Casimir bounds for a Heisenberg magnet on a graph of ten sites and 18 bonds

Site i has spin sᵢ and spin vector Sᵢ (ħ = 1). Enclose the lowest eigenvalue E₀ of
  (a) H = 5S₁·S₂ + S₁·S₃ + 5S₂·S₃ + S₂·S₄ + 5S₂·S₅ + S₃·S₅ + S₃·S₆ + S₃·S₇ + 5S₄·S₅ + S₄·S₈ + S₅·S₇ + 5S₅·S₈ + 5S₅·S₉ + S₆·S₇ + 5S₇·S₉ + S₇·S₁₀ + S₈·S₉ + 5S₉·S₁₀, with spin 1/2 on sites 1, 2, 3, 4, 6, 7, 8, 9 and 10; 5/2 on site 5
  (b) H = S₁·S₂ + S₁·S₃ + S₂·S₃ + S₂·S₄ + S₂·S₅ + S₃·S₅ + S₃·S₆ + S₃·S₇ + S₄·S₅ + S₄·S₈ + S₅·S₇ + S₅·S₈ + S₅·S₉ + S₆·S₇ + S₇·S₉ + S₇·S₁₀ + S₈·S₉ + S₉·S₁₀, with all spins 1/2

Bounds are rounded outwards (lower ones down, upper ones up). Percentages come from the rounded numbers as printed.

(a) Giving each term its own lowest eigenvalue, E₀ ≥ −119/2. Larger blocks can do better, and the addition of angular momenta solves some of them.

If the spins of two groups of sites add up to p ≥ q, the scalar product of their spin vectors is at least −q(p + 1). Allowing stars (a site with some of its neighbours), write H as the sum of the left sides in
  S₂·(S₁ + S₅) ≥ −(1/2)·4 = −2
  3S₂·(S₁ + S₃ + S₅) ≥ −3·(1/2)·(9/2) = −27/4
  S₂·(S₁ + S₃ + S₄ + S₅) ≥ −(1/2)·5 = −5/2
  S₃·(S₁ + S₂ + S₅ + S₆ + S₇) ≥ −(1/2)·(11/2) = −11/4
  (1/2)S₄·(S₅ + S₈) ≥ −(1/2)·(1/2)·4 = −1
  (9/2)S₅·(S₄ + S₈) ≥ −(9/2)·1·(7/2) = −63/4
  S₇·(S₅ + S₆ + S₉ + S₁₀) ≥ −5/2
  (1/2)S₈·(S₄ + S₅) ≥ −1
  S₉·(S₅ + S₁₀) ≥ −2
  3S₉·(S₅ + S₇ + S₁₀) ≥ −27/4
  S₉·(S₅ + S₇ + S₈ + S₁₀) ≥ −5/2
The shared terms add up: 1 + 3 + 1 = 5 for S₁·S₂, S₂·S₅, S₇·S₉, S₅·S₉, S₉·S₁₀; 3 + 1 + 1 = 5 for S₂·S₃; 1/2 + 9/2 = 5 for S₄·S₅; 1/2 + 1/2 = 1 for S₄·S₈; 9/2 + 1/2 = 5 for S₅·S₈. So E₀ ≥ −91/2 = −45.5.

Over all pairs of a group with total spin S, Σ Sᵢ·Sⱼ = [S(S+1) − Σ sᵢ(sᵢ+1)]/2. Allowing fully connected groups, write H as the sum of the left sides in
  4S₂·(S₁ + S₃ + S₅) ≥ −4·(1/2)·(9/2) = −9
  (1/2)S₃·(S₅ + S₆) ≥ −1
  3S₅·(S₄ + S₈) ≥ −3·1·(7/2) = −21/2
  (1/2)S₇·(S₅ + S₆) ≥ −1
  4S₉·(S₅ + S₇ + S₁₀) ≥ −9
  S₁·S₂ + S₁·S₃ + S₂·S₃ ≥ (3/4 − 3·(3/4))/2 = −3/4
  S₂·S₄ + S₂·S₅ + S₄·S₅ ≥ (15/4 − 2·(3/4) − 35/4)/2 = −13/4
  (1/2)[S₃·S₅ + S₃·S₇ + S₅·S₇] ≥ (1/2)(15/4 − 2·(3/4) − 35/4)/2 = −13/8
  (1/2)[S₃·S₆ + S₃·S₇ + S₆·S₇] ≥ (1/2)(3/4 − 3·(3/4))/2 = −3/8
  S₄·S₅ + S₄·S₈ + S₅·S₈ ≥ −13/4
  S₅·S₈ + S₅·S₉ + S₈·S₉ ≥ (15/4 − 35/4 − 2·(3/4))/2 = −13/4
  S₇·S₉ + S₇·S₁₀ + S₉·S₁₀ ≥ −3/4
Here 4 + 1 = 5 for S₁·S₂, S₂·S₃, S₂·S₅, S₅·S₉, S₇·S₉, S₉·S₁₀; 1/2 + 1/2 = 1 for S₃·S₅, S₃·S₆, S₅·S₇, S₆·S₇, S₃·S₇; 3 + 1 + 1 = 5 for S₄·S₅, S₅·S₈. So E₀ ≥ −175/4 = −43.75. Allowing bipartite blocks (two groups with every bond between them) gains nothing.

For an upper bound, take the state with
  S₁ + S₆ (spin 1) and S₃ coupled to spin 1/2 up, with scalar product −1 and ⟨S₁ᶻ⟩ = ⟨S₆ᶻ⟩ = 1/3, ⟨S₃ᶻ⟩ = −1/6
  S₂ + S₄ + S₈ + S₉ (spin 2) and S₅ coupled to spin 1/2 up, with scalar product −7 and ⟨S₂ᶻ⟩ = ⟨S₄ᶻ⟩ = ⟨S₈ᶻ⟩ = ⟨S₉ᶻ⟩ = −1/6, ⟨S₅ᶻ⟩ = 7/6
  S₁₀ᶻ = 1/2, S₇ᶻ = −1/2
In a group of sites at its largest spin p, Sᵢ acts as sᵢ/p times the group's spin, and an inner bond gives sᵢsⱼ. The moments follow from a rule: if spins p and q are coupled to total spin S with Sᶻ = S, the first has the mean z component [S(S+1) + p(p+1) − q(q+1)]/(2S + 2). A bond between separate factors of the state gives ⟨Sᵢᶻ⟩⟨Sⱼᶻ⟩. This gives ⟨H⟩ = 5·(1/3)·(−1/6) − 1/2 + 5·(−1/6)·(−1/6) + 1/4 + 5·(−7/4) + (−1/6)·(7/6) − 1/2 + (−1/6)·(−1/2) + 5·(−7/4) + 1/4 + (7/6)·(−1/2) + 5·(−7/4) + 5·(−7/4) + (1/3)·(−1/2) + 5·(−1/2)·(−1/6) + (−1/2)·(1/2) + 1/4 + 5·(−1/6)·(1/2) = −73/2 = −36.5.

Hence −43.75 ≤ E₀ ≤ −36.5, a gap of 20% of the trial energy's depth below the spectrum's mean (at 0). Numerically (uncertified) E₀ ≈ −38.0208, so the lower bound has 79% of the slack.

(b) Term by term, E₀ ≥ −27/2.

Allowing stars, write H as the sum of the left sides in
  (1/2)S₁·(S₂ + S₃) ≥ −(1/2)·(1/2)·2 = −1/2
  (1/2)S₂·(S₁ + S₃ + S₄ + S₅) ≥ −(1/2)·(1/2)·3 = −3/4
  (1/2)S₃·(S₁ + S₂ + S₅ + S₆ + S₇) ≥ −(1/2)·(1/2)·(7/2) = −7/8
  (1/2)S₄·(S₂ + S₅ + S₈) ≥ −(1/2)·(1/2)·(5/2) = −5/8
  (1/2)S₅·(S₂ + S₃ + S₄ + S₇ + S₈ + S₉) ≥ −1
  (1/2)S₆·(S₃ + S₇) ≥ −1/2
  (1/2)S₇·(S₃ + S₅ + S₆ + S₉ + S₁₀) ≥ −7/8
  (1/2)S₈·(S₄ + S₅ + S₉) ≥ −5/8
  (1/2)S₉·(S₅ + S₇ + S₈ + S₁₀) ≥ −3/4
  (1/2)S₁₀·(S₇ + S₉) ≥ −1/2
Here 1/2 + 1/2 = 1 for S₁·S₂, S₁·S₃, S₂·S₃, S₂·S₄, S₂·S₅, S₃·S₅, S₃·S₆, S₃·S₇, S₄·S₅, S₄·S₈, S₅·S₇, S₅·S₈, S₅·S₉, S₆·S₇, S₇·S₉, S₇·S₁₀, S₈·S₉, S₉·S₁₀. So E₀ ≥ −7.

Allowing fully connected groups, write H as the sum of the left sides in
  (1/3)S₄·(S₂ + S₈) ≥ −(1/3)·(1/2)·2 = −1/3
  (2/3)S₅·(S₃ + S₇) ≥ −(2/3)·(1/2)·2 = −2/3
  (1/3)S₅·(S₂ + S₃ + S₇ + S₉) ≥ −(1/3)·(1/2)·3 = −1/2
  (1/3)S₈·(S₄ + S₉) ≥ −1/3
  S₁·S₂ + S₁·S₃ + S₂·S₃ ≥ −3/4
  (2/3)[S₂·S₄ + S₂·S₅ + S₄·S₅] ≥ (2/3)(3/4 − 3·(3/4))/2 = −1/2
  S₃·S₆ + S₃·S₇ + S₆·S₇ ≥ −3/4
  (1/3)[S₄·S₅ + S₄·S₈ + S₅·S₈] ≥ (1/3)(3/4 − 3·(3/4))/2 = −1/4
  (2/3)[S₅·S₈ + S₅·S₉ + S₈·S₉] ≥ −1/2
  S₇·S₉ + S₇·S₁₀ + S₉·S₁₀ ≥ −3/4
Here 1/3 + 2/3 = 1 for S₂·S₄, S₂·S₅, S₅·S₉, S₈·S₉, S₅·S₈; 1/3 + 1/3 + 1/3 = 1 for S₄·S₈; 2/3 + 1/3 = 1 for S₃·S₅, S₅·S₇, S₄·S₅. So E₀ ≥ −16/3 ≥ −5.3334. Allowing bipartite blocks gains nothing.

For an upper bound, take a + b + c + d, where a = (1,2)(3,6)(4,5)(7,10)(8,9), b = (1,2)(3,6)(4,8)(5,7)(9,10), c = (1,3)(2,4)(5,8)(6,7)(9,10), d = (1,2)(3,5)(4,8)(6,7)(9,10) are products of singlets (↑↓ − ↓↑)/√2. Between two of them, Sᵢ·Sⱼ is −3/4 or 3/4 times the overlap if their bonds link i to j in an odd or even number of steps, and otherwise 0. So
  ⟨a|H|a⟩ = (3/4)(−1 − 1 − 1 − 1 − 1) = −15/4
  ⟨a|b⟩ = 1/4, ⟨a|H|b⟩ = (3/16)(−1 − 1 − 1 − 1 − 1 + 1 − 1 + 1 − 1 − 1 − 1) = −21/16
  ⟨a|c⟩ = −1/16, ⟨a|H|c⟩ = (−3/64)(−1 − 1 + 1 − 1 + 1 + 1 − 1 + 1 − 1 + 1 + 1 − 1 + 1 − 1 + 1 − 1 − 1 − 1) = 3/32
  ⟨a|d⟩ = 1/8, ⟨a|H|d⟩ = (3/32)(−1 − 1 − 1 + 1 − 1 − 1 − 1 + 1 − 1 − 1 + 1 − 1 − 1 − 1) = −3/4
  ⟨b|H|b⟩ = (3/4)(−1 − 1 − 1 − 1 − 1) = −15/4
  ⟨b|c⟩ = 1/8, ⟨b|H|c⟩ = (3/32)(−1 − 1 + 1 − 1 − 1 − 1 − 1 + 1 + 1 − 1 − 1 − 1 − 1 − 1) = −3/4
  ⟨b|d⟩ = 1/2, ⟨b|H|d⟩ = (3/8)(−1 − 1 − 1 + 1 − 1 − 1 − 1 − 1) = −9/4
  ⟨c|H|c⟩ = (3/4)(−1 − 1 − 1 − 1 − 1) = −15/4
  ⟨c|d⟩ = 1/4, ⟨c|H|d⟩ = (3/16)(−1 − 1 + 1 − 1 − 1 − 1 + 1 − 1 − 1 − 1 − 1) = −21/16
  ⟨d|H|d⟩ = (3/4)(−1 − 1 − 1 − 1 − 1) = −15/4
and ⟨H⟩ = [−15/4 + 2·(−21/16) + 2·(3/32) + 2·(−3/4) − 15/4 + 2·(−3/4) + 2·(−9/4) − 15/4 + 2·(−21/16) − 15/4]/[1 + 2·(1/4) + 2·(−1/16) + 2·(1/8) + 1 + 2·(1/8) + 2·(1/2) + 1 + 2·(1/4) + 1] = −147/34 ≤ −4.3235.

Hence −5.3334 ≤ E₀ ≤ −4.3235, a gap of 23% of the trial energy's depth below the spectrum's mean (at 0). Numerically E₀ ≈ −4.5688, so the lower bound has 76% of the slack.